Stretching zero-point energy of 2-bromoacrolein

Consider the 7 bonds of 2-bromoacrolein (SMILES C=C(Br)C=O), with the dihedral C–C–C–O near 0°, leaving out all other motion: 1 is C–Br (1.907 Å, a = 1.62 Å⁻¹); 2 is C–C (1.500 Å, a = 1.91 Å⁻¹); 3 is C–O (1.205 Å, a = 2.23 Å⁻¹); 4 is C–C (1.338 Å, a = 1.87 Å⁻¹); 5 is C–H (1.117 Å, a = 1.98 Å⁻¹); 6 is C–H (1.091 Å, a = 1.9 Å⁻¹); 7 is C–H (1.094 Å, a = 1.91 Å⁻¹). With Δrᵢ a bond's extension and aᵢ its Morse parameter, let xᵢ = aᵢΔrᵢ ∈ ℝ, pᵢ = −i∂/∂xᵢ and yᵢ = 1 − exp(−xᵢ). Wilson's kinetic matrix and B3LYP/def2-SVP force constants, rounded and without couplings under 0.4%, give symmetric matrices g and f. In cm⁻¹, H = p·gp + y·fy, with

p·gp = 4.25p₁² + 10.2p₂² + 12.2p₃² + 9.82p₄² + 71.1p₅² + 65.5p₆² + 66.1p₇² − 3.7p₁p₂ − 4.6p₁p₄ − 6.5p₂p₃ − 5.3p₂p₄ − 4.5p₂p₅ − 6.6p₃p₅ − 5.4p₄p₆ − 4.7p₄p₇ − 5p₆p₇,
y·fy = 29100y₁² + 31200y₂² + 69900y₃² + 68600y₄² + 30800y₅² + 39900y₆² + 38800y₇² + 2800y₁y₂ + 5800y₁y₄ + 510y₁y₅ + 12000y₂y₃ + 5400y₂y₄ + 1100y₂y₅ − 580y₂y₇ − 1800y₃y₄ + 6100y₃y₅ + 420y₄y₆ + 1200y₄y₇.

Bound its lowest eigenvalue E. All claims are about this model, not about experiment.

Bounds, including any figure marked "at least", are rounded outwards (lower ones down, upper ones up); within lower bounds, ε and d·η/2 are rounded up, and the bonds' energies down. The percentages below come from the printed numbers.

Uncoupled, each bond would be a Morse oscillator with energy √(gᵢᵢfᵢᵢ) − gᵢᵢ/4, in all 350.612 + 561.578 + 920.411 + 818.308 + 1462.049 + 1600.242 + 1584.937 = 7298.137. Since |2gᵢⱼpᵢpⱼ| ≤ ε(gᵢᵢpᵢ² + gⱼⱼpⱼ²) for ε = |gᵢⱼ|/√(gᵢᵢgⱼⱼ), and likewise for f, paying for the cross terms leaves the shares (0.362, 0.078, 0.595, 0.178, 0.803, 0.855, 0.869) of the gᵢᵢ and (0.879, 0.738, 0.792, 0.846, 0.907, 0.995, 0.979) of the fᵢᵢ. So E ≥ 197.99 + 135.14 + 632.11 + 318.06 + 1248.63 + 1477.08 + 1462.76 = 5471.77, and with one quantum in bond 2 the next level is at least 5740.88.

Completing a square with any vector field F(x) gives p·gp ≥ div F − F·g⁻¹F. Take F = N(y − η) for a matrix N with diagonal d, so that div F = Σdᵢ(1 − yᵢ), and put η = f⁻¹d/2. What remains is a quadratic form, and

E ≥ tr N − d·η/2 whenever f − Nᵀg⁻¹N ⪰ 0.

For N = diag(155.6, 270.3, 738.1, 442.2, 1375.2, 1499.4, 1496.9) that matrix has the pivots 21000, 20100, 17700, 33500, 2120, 3270, 3.49, and E ≥ 5977.7 − 46.23. The choice N = √(gf) makes the matrix vanish. Its trace is half the sum of the harmonic frequencies 559.4, 1057.1, 1642.9, 1824.7, 2954.1, 3162.2, 3281.2, which before their rounding is at least 7240.82. It has d = (321.79, 522.51, 905.42, 800.35, 1475.55, 1615.12, 1600.09) and η = (0.00449, 0.00655, 0.00496, 0.00521, 0.0233, 0.0202, 0.0206), whose unrounded values give d·η/2 ≤ 56.76.

From above, take the product of exp(−bᵢ(1 − mᵢ)xᵢ + bᵢyᵢ), with b = (82.75, 55.31, 75.69, 83.58, 20.81, 24.68, 24.23) and means ⟨y⟩ = m = (0.00496, 0.00717, 0.00504, 0.00531, 0.0234, 0.0202, 0.0206). Its energy is 3621.34 (kinetic) + 3621.51 (variances) + 57.54 (m·fm). Ritz's method multiplies it by polynomials in y. Each distance below is to the best opposite bound, 7184.06 or 7184.45, relative to the anharmonic correction 56.76.

method | bound | distance | time
N diagonal | ≥ 5931.47 | 2210% | 30 ms
N on bonds that meet (25 entries) | ≥ 7144.5 | 70% | 50 ms
N full (49 entries) | ≥ 7184.06 | 0.69% | 30 ms
degree 0 (1 function) | ≤ 7300.4 | 205% | 50 ms
degree 2 (36 functions) | ≤ 7195.7 | 21% | 50 ms
degree 4 (330 functions) | ≤ 7185.7 | 2.9% | 70 ms
degree 6 (1716 functions) | ≤ 7184.58 | 0.92% | 100 ms
degree 8 (6435 functions) | ≤ 7184.45 | 0.69% | 500 ms

Temple's inequality cannot start, since 5740.88 is 1440 below the trial energy. So 7184.06 ≤ E ≤ 7184.45 for 2-bromoacrolein, and the uncoupled value is too high by at least 110.

Forcing some entries of N to zero, and maximizing its trace again, shows what the 5 kinds of pair with the largest |NᵢⱼNⱼᵢ| are worth; the loss is the fall in the lower bound. Couplings are relative to the geometric mean of the diagonal, and the correlation of the y's is the Ritz state's.

pairs | bonds | in g | in f | correlation | loss
(2,4) | C–C, C–C | −0.265 | 0.058 | −0.170 | 140
(1,4) | C–Br, C–C | −0.356 | 0.065 | −0.211 | 180
(1,2) | C–Br, C–C | −0.281 | 0.046 | −0.194 | 130
(4,6) | C–C, C–H | −0.106 | 0.004 | −0.053 | 89
(2,3) | C–C, C–O | −0.291 | 0.128 | −0.210 | 110

For other masses, recalculate the full N, and the Ritz value at degree 8 with b and m adapted to the new g. A deuteron on bond 5 makes g₅₅ = 38.34 and 6793.30 ≤ E ≤ 6793.70. A deuteron on bond 6 makes g₆₆ = 35.33 and 6759.32 ≤ E ≤ 6759.71. A deuteron on bond 7 makes g₇₇ = 35.61 and 6763.25 ≤ E ≤ 6763.64. In this model deuterium therefore prefers bond 6 (C–H), by at least 3.5 cm⁻¹.

Gaps and ratios use the printed bounds unless stated. Intermediate decimals and uncertified values are each rounded from full precision. The final lower bound is that of the full N, kept to eight decimals.